Two-electron density-matrix bounds for cyclic ozone (O₃), (18e, 12o)

The model geometry is D3h, with these bond lengths in Å: O1–O2, O1–O3, O2–O3 1.40. H is the Coulomb Hamiltonian of 18 electrons in the 12 natural orbitals of a ¹A₁ CASSCF/def2-SVP solution, with 3 inner orbitals (2 a₁, 1 b₂) kept full. This finite model is defined by its integrals in double precision, and its lower bounds say nothing about the continuum.

Orbitals (C2v labels; main atomic weights):
1 (b₁): π(O–O); O 2p 99%
2 (a₁): mainly s; O 2s 99%
3 (a₂): π*(O2–O3); O2/O3 2p 100%
4 (b₁): π*(O1–O2, O1–O3); O1 2p 67%, O2/O3 2p 33%
5 (a₁): mainly s; O1 2s 58%, O2/O3 2s 29%
6 (b₂): mainly s; O2/O3 2s 87%, O2/O3 2p 10%
7 (a₁): σ(O–O); O 2p 97%
8 (a₁): σ(O2–O3); O2/O3 2p 83%, O1 2p 15%
9 (b₂): σ(O1–O2, O1–O3); O1 2p 50%, O2/O3 2p 48%
10 (b₂): σ*(O–O); O 2p 100%
11 (a₁): σ*(O1–O2, O1–O3); O1 2p 44%, O2/O3 2p 39%
12 (b₂): σ*(O2–O3); O2/O3 2p 72%, O2/O3 2s 13%

The determinant Φ with occupations |222222222000⟩ lies at −224.0421 hartree. E is H's lowest singlet eigenvalue, in millihartree (mEh) from there, and −E will be called the correlation energy. How closely does each positivity condition bound E, and what does it forbid?

Energy bounds are rounded outwards (lower ones down, upper ones up). The gaps and percentages that follow come from the printed numbers, and are rounded down where marked ≥.

⟨H⟩ is linear in the one- and two-electron density matrices (the moments), so its minimum under conditions that every state obeys is a lower bound, here certified in interval arithmetic. The minimizing moments are called the optimum. With annihilators a, occupations n = a†a and their total N, ⟨B†B⟩ ≥ 0 for any linear combination B of monomials aa (D), a†a† (Q) or a†a (G). For aaa (T1) or a†aa (T2), the three-electron terms cancel in ⟨B†B + BB†⟩ ≥ 0. The moments are spin-invariant, and obey the sum rules ⟨X(N − 18)⟩ = ⟨XS_z⟩ = 0 for X = 1 or a†a. So the 18 electrons form 45 singlet and 108 triplet pairs, and the 6 holes 6 and 9. The 1,515 distinct moments fill blocks of these sizes.
operators | A₁ | A₂ | B₁ | B₂
D, Q, spin 0 | 29 | 13 | 14 | 22
D, Q, spin 1 | 17 | 13 | 14 | 22
G, spin 0 | 46 | 26 | 28 | 44
G, spin 1 | 46 | 26 | 28 | 44
T1, spin 1/2 | 161 | 125 | 126 | 160
T1, spin 3/2 | 53 | 57 | 52 | 58
T2, spin 1/2 | 488 | 376 | 380 | 484
T2, spin 3/2 | 214 | 182 | 178 | 218

H couples Φ by V = 157 mEh to a function with occupations |222222211110⟩ that lies Δ = 1067 above it, so those two alone reach about Δ/2 − √(V² + Δ²/4) = −23. Full CI (4,067 ¹A₁ functions) gives a state Ψ with the leading weights |222222222000⟩ 0.887, |222222211110⟩ 0.012, |222222121110⟩ 0.011, |222222112101⟩ 0.011, |222222220200⟩ 0.011, |222222202200⟩ 0.011 and occupations 1.999, 1.998, 1.997, 1.997, 1.996, 1.996, 1.943, 1.920, 1.920, 0.105, 0.065, 0.065. Ψ proves E ≤ −195.02 and is numerically exact, so a lower bound's gap to that is its own slack. Among cheaper upper bounds, CISD (125 functions) gives −181.5, CISDT (637 functions) gives −184.5 and CISDTQ (1,971 functions) gives −194.78.

In the ladder, Pauli caps each spin orbital at one electron. An eigenvalue is the least value of a condition's mean square over B with coefficients of norm 1, and the last column has those below −10⁻⁵ of the next two conditions, at each optimum.
conditions | E ≥ | gap | gap over −E | seconds | eigenvalues
D | −31494 | 31298.98 | 16049% | 1.7 | Q −4.6, G −33
D+Pauli | −25724 | 25528.98 | 13090% | 1.4 | Q −1.0, G −14
DQ | −1482 | 1286.98 | 660% | 1.6 | G −1.2, T1 −0.36
DG | −333.5 | 138.48 | 71% | 2.2 | Q −0.21, T1 −0.14
DQG | −215.4 | 20.38 | 10% | 2.8 | T1 −0.0097, T2 −0.014
DQG+T1 | −212.64 | 17.62 | 9.0% | 6.4 | T2 −0.0082
DQG+T2 | −197.42 | 2.40 | 1.2% | 79 | –
DQG+T1+T2 | −197.42 | 2.40 | 1.2% | 80 | –

D alone lets orbital 2 [mainly s] hold 6.71 electrons, and Pauli closes 18% of the D gap.

The D+Pauli optimum violates Q, for example on orbitals 7 [σ(O–O)] and 10 [σ*(O–O)]. For B = a†₇↑a†₁₀↑, B†B = (1−n₇↑)(1−n₁₀↑) = 1 − n₇↑ − n₁₀↑ + n₇↑n₁₀↑ has the mean 0.022 in Ψ, but −1.000 in that optimum. In all, Q closes 95% of the D+Pauli gap. Imposing this inequality alone gives E ≥ −25658, or 0.3% of the gain from Q. All of Q on these 2 orbitals gives E ≥ −25623, or 0.4% of that gain.

The DQ optimum violates G, for example on orbitals 3 [π*(O2–O3)] and 4 [π*(O1–O2, O1–O3)]. Take B₁ = a†₃↑a₄↑ and B₂ = a†₃↓a₄↓.
rounded mean of | Ψ | DQ
B₁†B₁ = (1−n₃↑)n₄↑ = n₄↑ − n₃↑n₄↑ | 0.001 | −0.038
B₂†B₂ = (1−n₃↓)n₄↓ = n₄↓ − n₃↓n₄↓ | 0.001 | −0.038
B₁†B₂ = a†₄↑a₃↑a†₃↓a₄↓ = −a†₃↓a†₄↑a₄↓a₃↑ | 0.000 | −0.200
The last column's −0.038 for B₁ is already impossible, and the cross term makes it worse. For B = B₁ + B₂, ⟨B†B⟩ = −0.038 − 0.038 − 2×0.200 = −0.476, against 0.002 in Ψ. In all, G closes 98% of the DQ gap. Imposing this 2×2 block alone gives E ≥ −1479, or 0.2% of the gain from G. All of G on these 2 orbitals gives E ≥ −1479, or 0.2% of that gain.

The DG optimum violates Q, for example on orbitals 3 [π*(O2–O3)] and 4 [π*(O1–O2, O1–O3)]. Take B₁ = a†₄↑a†₄↓ and B₂ = a†₃↑a†₃↓.
rounded mean of | Ψ | DG
B₁†B₁ = (1−n₄↑)(1−n₄↓) = 1 − n₄↑ − n₄↓ + n₄↑n₄↓ | 0.001 | 0.004
B₂†B₂ = (1−n₃↑)(1−n₃↓) = 1 − n₃↑ − n₃↓ + n₃↑n₃↓ | 0.001 | 0.004
B₁†B₂ = a₄↓a₄↑a†₃↑a†₃↓ = a†₃↑a†₃↓a₄↓a₄↑ | 0.001 | −0.086
In the last column the cross term's size exceeds the Cauchy–Schwarz limit √(0.004×0.004) = 0.004. For B = B₁ + B₂, ⟨B†B⟩ = 0.004 + 0.004 − 2×0.086 = −0.164, against 0.004 in Ψ. In all, Q closes 85% of the DG gap. Imposing this 2×2 block alone gives E ≥ −331.8, or 1.4% of the gain from Q. All of Q on these 2 orbitals gives E ≥ −328.3, or 4.4% of that gain.

The DQG optimum violates T1, for example on orbitals 7 [σ(O–O)], 8 [σ(O2–O3)], 9 [σ(O1–O2, O1–O3)], 10 [σ*(O–O)], 11 [σ*(O1–O2, O1–O3)] and 12 [σ*(O2–O3)]. Take B₁ = a₁₂↑a₁₁↑a₁₀↑, B₂ = a₁₂↑a₉↑a₇↑, B₃ = a₁₁↑a₈↑a₇↑ and B₄ = a₁₀↑a₉↑a₈↑ (braces are anticommutators).
rounded mean of | Ψ | DQG
{B₁†, B₁} = n₁₀↑n₁₁↑n₁₂↑ + (1−n₁₀↑)(1−n₁₁↑)(1−n₁₂↑) = 1 − n₁₀↑ − n₁₁↑ − n₁₂↑ + n₁₀↑n₁₁↑ + n₁₀↑n₁₂↑ + n₁₁↑n₁₂↑ | 0.8922 | 0.8957
{B₂†, B₂} = n₇↑n₉↑n₁₂↑ + (1−n₇↑)(1−n₉↑)(1−n₁₂↑) | 0.0120 | 0.0099
{B₃†, B₃} = n₇↑n₈↑n₁₁↑ + (1−n₇↑)(1−n₈↑)(1−n₁₁↑) | 0.0120 | 0.0099
{B₄†, B₄} = n₈↑n₉↑n₁₀↑ + (1−n₈↑)(1−n₉↑)(1−n₁₀↑) | 0.0048 | 0.0044
{B₁†, B₂} = [n₁₂↑ + (1−n₁₂↑)]a†₁₀↑a†₁₁↑a₉↑a₇↑ = a†₁₀↑a†₁₁↑a₉↑a₇↑ | −0.0416 | −0.0418
{B₁†, B₃} = −[n₁₁↑ + (1−n₁₁↑)]a†₁₀↑a†₁₂↑a₈↑a₇↑ = −a†₁₀↑a†₁₂↑a₈↑a₇↑ | −0.0416 | −0.0418
{B₁†, B₄} = [n₁₀↑ + (1−n₁₀↑)]a†₁₁↑a†₁₂↑a₉↑a₈↑ = a†₁₁↑a†₁₂↑a₉↑a₈↑ | 0.0327 | 0.0251
{B₂†, B₃} = [n₇↑ + (1−n₇↑)]a†₉↑a†₁₂↑a₁₁↑a₈↑ = a†₉↑a†₁₂↑a₁₁↑a₈↑ | −0.0036 | −0.0062
{B₂†, B₄} = [n₉↑ + (1−n₉↑)]a†₇↑a†₁₂↑a₁₀↑a₈↑ = a†₇↑a†₁₂↑a₁₀↑a₈↑ | −0.0023 | 0.0018
{B₃†, B₄} = −[n₈↑ + (1−n₈↑)]a†₇↑a†₁₁↑a₁₀↑a₉↑ = −a†₇↑a†₁₁↑a₁₀↑a₉↑ | −0.0023 | 0.0018
For B = B₁ + 6B₂ + 6B₃ − 5B₄, the last column gives ⟨B†B + BB†⟩ = 0.8957 + 36×0.0099 + 36×0.0099 + 25×0.0044 − 12×0.0418 − 12×0.0418 − 10×0.0251 − 72×0.0062 − 60×0.0018 − 60×0.0018 = −0.1981, against 0.5676 in Ψ. In all, T1 closes 14% of the DQG gap. Imposing this 4×4 block alone gives E ≥ −215.2, or 7.2% of the gain from T1. All of T1 on these 6 orbitals gives E ≥ −214.50, or 33% of that gain.

The DQG optimum violates T2, for example on orbitals 7 [σ(O–O)], 8 [σ(O2–O3)], 9 [σ(O1–O2, O1–O3)], 10 [σ*(O–O)], 11 [σ*(O1–O2, O1–O3)] and 12 [σ*(O2–O3)]. Take B₁ = a†₇↓a₁₁↑a₉↑, B₂ = a†₇↓a₁₂↑a₈↑ and B₃ = a†₇↓a₁₀↑a₇↑.
rounded mean of | Ψ | DQG
{B₁†, B₁} = (1−n₇↓)n₉↑n₁₁↑ + n₇↓(1−n₉↑)(1−n₁₁↑) = n₇↓ − n₇↓n₉↑ − n₇↓n₁₁↑ + n₉↑n₁₁↑ | 0.0288 | 0.0387
{B₂†, B₂} = (1−n₇↓)n₈↑n₁₂↑ + n₇↓(1−n₈↑)(1−n₁₂↑) | 0.0288 | 0.0387
{B₃†, B₃} = n₇↑(1−n₇↓)n₁₀↑ + (1−n₇↑)n₇↓(1−n₁₀↑) | 0.0220 | 0.0095
{B₁†, B₂} = [(1−n₇↓) + n₇↓]a†₉↑a†₁₁↑a₁₂↑a₈↑ = a†₉↑a†₁₁↑a₁₂↑a₈↑ | 0.0063 | 0.0075
{B₁†, B₃} = [(1−n₇↓) + n₇↓]a†₉↑a†₁₁↑a₁₀↑a₇↑ = a†₉↑a†₁₁↑a₁₀↑a₇↑ | 0.0150 | 0.0157
{B₂†, B₃} = [(1−n₇↓) + n₇↓]a†₈↑a†₁₂↑a₁₀↑a₇↑ = a†₈↑a†₁₂↑a₁₀↑a₇↑ | −0.0150 | −0.0157
For B = B₁ − B₂ − 2B₃, the last column gives ⟨B†B + BB†⟩ = 0.0387 + 0.0387 + 4×0.0095 − 2×0.0075 − 4×0.0157 − 4×0.0157 = −0.0252, against 0.0130 in Ψ. In all, T2 closes 88% of the DQG gap. Imposing this 3×3 block alone gives E ≥ −215.1, or 1.7% of the gain from T2. All of T2 on these 6 orbitals gives E ≥ −212.07, or 19% of that gain.

The DQG+T1 optimum violates T2, for example on orbitals 3 [π*(O2–O3)], 4 [π*(O1–O2, O1–O3)] and 12 [σ*(O2–O3)]. Take B₁ = a†₄↑a₁₂↑a₃↑ and B₂ = a†₄↓a₁₂↓a₃↑.
rounded mean of | Ψ | DQG+T1
{B₁†, B₁} = n₃↑(1−n₄↑)n₁₂↑ + (1−n₃↑)n₄↑(1−n₁₂↑) = n₄↑ − n₃↑n₄↑ + n₃↑n₁₂↑ − n₄↑n₁₂↑ | 0.0007 | 0.0001
{B₂†, B₂} = n₃↑(1−n₄↓)n₁₂↓ + (1−n₃↑)n₄↓(1−n₁₂↓) | 0.0006 | −0.0002
{B₁†, B₂} = −[n₃↑ + (1−n₃↑)]a†₄↓a†₁₂↑a₁₂↓a₄↑ = −a†₄↓a†₁₂↑a₁₂↓a₄↑ | 0.0000 | −0.0010
The last column's −0.0002 for B₂ is already impossible, and the cross term makes it worse. For B = B₁ + B₂, ⟨B†B + BB†⟩ = 0.0001 − 0.0002 − 2×0.0010 = −0.0021, against 0.0013 in Ψ. In all, T2 closes 86% of the DQG+T1 gap. Imposing this 2×2 block alone gives E ≥ −212.62, or 0.1% of the gain from T2. All of T2 on these 3 orbitals gives E ≥ −212.61, or 0.2% of that gain.

The optima's moments, here and above, are uncertified. In this selection, n with no arrow counts both spins, and S is an orbital's spin.
rounded mean of | Ψ | DQG+T1+T2 | DQG+T1 | DQG | DQ
n₁ | 1.999 | 1.999 | 1.998 | 1.999 | 1.818
n₂ | 1.998 | 1.998 | 1.997 | 1.997 | 1.998
n₃, n₄ | 1.997 | 1.997 | 1.992 | 1.994 | 1.277
n₅, n₆ | 1.996 | 1.995 | 1.993 | 1.993 | 1.978
n₇ | 1.943 | 1.941 | 1.941 | 1.940 | 1.864
n₈, n₉ | 1.920 | 1.917 | 1.910 | 1.908 | 1.808
n₁₀ | 0.105 | 0.108 | 0.129 | 0.129 | 0.747
n₁₁, n₁₂ | 0.065 | 0.068 | 0.073 | 0.073 | 0.724
a†₁₀↑a†₁₀↓a₈↓a₈↑ | −0.105 | −0.106 | −0.119 | −0.121 | −0.094
a†₁₁↑a†₁₁↓a₇↓a₇↑ | −0.064 | −0.065 | −0.077 | −0.094 | −0.063
a†₁₂↑a†₁₂↓a₈↓a₈↑ | −0.043 | −0.043 | −0.032 | −0.032 | −0.040
S₁₀·S₁₁ | −0.013 | −0.014 | −0.015 | −0.011 | 0.069
S₈·S₉ | −0.008 | −0.009 | −0.010 | −0.011 | −0.013

So −197.42 ≤ E ≤ −195.02. CISD provably holds at least 181.5/215.4 ≥ 84.2% of the correlation energy by DQG, and 181.5/197.42 ≥ 91.9% by DQG+T1+T2.